Free energy of the spin-½ anisotropic XY ferromagnet in a field on the square-kagome lattice at T = 5

The infinite square-kagome lattice has sites A to F in each cell (x,y). The bonds are A–B, A–C, A–D, A–F(0,−1), B–C(1,0), B–E, B–F(0,−1), C–D, C–E(−1,0), D–E, D–F, E–F and their translates, where a bare letter means cell 0. Each site has Pauli matrices X, Y, Z, and H is the sum of −2 XᵢXⱼ − YᵢYⱼ over bonds and −2 Zᵢ over sites. Bound f = −T ln tr e^(−H/T) per site.

Bounds are rounded outwards (lower ones down, upper ones up). Gaps and their scale Δ come from the printed numbers, and Δ is rounded up.

Cover the lattice with copies of a tile of N sites. The product of their Gibbs states gives Nf ≤ −T ln tr e^(−H_tile/T) + ⟨cut bonds⟩ (Gibbs–Bogoliubov). For a lower bound, put bonds related by H's symmetries in one class, and divide each coupling in the tile by the share of its class that the tiles keep. H is then the mean of that tiling's symmetric images, and as f is concave in H, Nf is at least the scaled tile's free energy.

The tile 1 = A, 2 = B, 3 = C, 4 = D, 5 = E, 6 = F has the trace e^(3.78) + e^(3.73) + e^(2.72) + e^(2.43) + e^(2.28) + … ≈ 227.05, and the cut bonds average zero, so f ≤ −4.5209. Scaling 1–3, 3–4, 4–6, 5–6 by 2 makes the trace e^(5.37) + e^(5.27) + e^(3.94) + e^(3.69) + e^(3.24) + … ≈ 700.2, so f ≥ −5.4595.

Now order the sites by y, then x, then letter. Give each a shield, a few earlier sites, and let h be its bonds to earlier sites plus its field. By strong subadditivity, f is at least the mean over sites of ⟨h⟩ − T[S(site and shield) − S(shield)]. Each term alone is at least −T ln λmax(R), where R is e^(−h/T) traced over the site.
A has the earlier neighbour F(0,−1), and R has eigenvalues 2.351, 2.395. Its shield then grows by B(−1,0), E(−1,0), F(1,−1).
B has the earlier neighbours A, F(0,−1), and R has eigenvalues 2.162, 2.334, 2.868, 3.039. Its shield then grows by F(1,−1), B(−1,0).
C has the earlier neighbours A, E(−1,0), B(−1,0), and R has eigenvalues 2.351 (×2), 2.395 (×2), 2.575, 2.682, 4.000, 4.019. Its shield then grows by B.
D has the earlier neighbours C, A, and R has eigenvalues 2.162, 2.334, 2.868, 3.039. Its shield then grows by B, F(1,−1).
E has the earlier neighbours D, B, and R has eigenvalues 2.162, 2.334, 2.868, 3.039. Its shield then grows by F(1,−1), F(−1,0).
F has the earlier neighbours E, D, and R has eigenvalues 2.162, 2.334, 2.868, 3.039. Its shield then grows by F(−1,0), F(1,−1).
So −(5/6) ln(2.395 × 3.039 × 4.019 × 3.039 × 3.039 × 3.039) gives f ≥ −5.60. The Markov entropy decomposition instead minimizes that mean over density matrices that agree wherever their images under H's symmetries overlap, with shields grown to k sites. Its gap to the best tiling's f ≤ −4.5209 is given relative to Δ = 1.47, the most that the best lower bound lets f lie below −T ln 2.
k | unknown averages | f ≥ | gap/Δ | time
1 | 65 | −5.1148 | 40% | 0.3 s
2 | 75 | −5.0895 | 39% | 0.2 s
3 | 237 | −4.9742 | 31% | 0.3 s
4 | 1206 | −4.9337 | 28% | 4 s

These are some uncertified averages in the density matrices that attain those bounds, with a dash where none of them holds the sites.
average | k = 1 | k = 2 | k = 4
⟨XX⟩ on A, B | 0.594 | 0.579 | 0.534
⟨YY⟩ on A, B | 0.151 | 0.144 | 0.161
⟨XX⟩ on A, C | 0.561 | 0.566 | 0.502
⟨YY⟩ on A, C | 0.168 | 0.148 | 0.158
⟨Z⟩ on A | 0.247 | 0.249 | 0.261
⟨Z⟩ on C | 0.256 | 0.250 | 0.262
⟨XX⟩ on A, B(−1,0) | 0.710 | 0.540 | 0.320
⟨XX⟩ on F(0,−1), B(−1,0) | – | 0.865 | 0.292
⟨XX⟩ on A, E(−1,0) | 0.710 | 0.798 | 0.318

With translations as the only lattice symmetry, k = 3 gives −4.9867. For comparison, the high-temperature series −T ln 2 − 7T⁻¹ − 6T⁻² + 28T⁻³ is no bound. It is set beside the bounds on f here.
T | k = 3 ≥ | tiles ≤ | series
20 | −14.227 | −14.134 | −14.224
10 | −7.677 | −7.477 | −7.663
5 | −4.975 | −4.520 | −4.882
5/2 | −4.383 | −3.515 | −3.701
5/4 | −4.368 | −3.278 | 4.030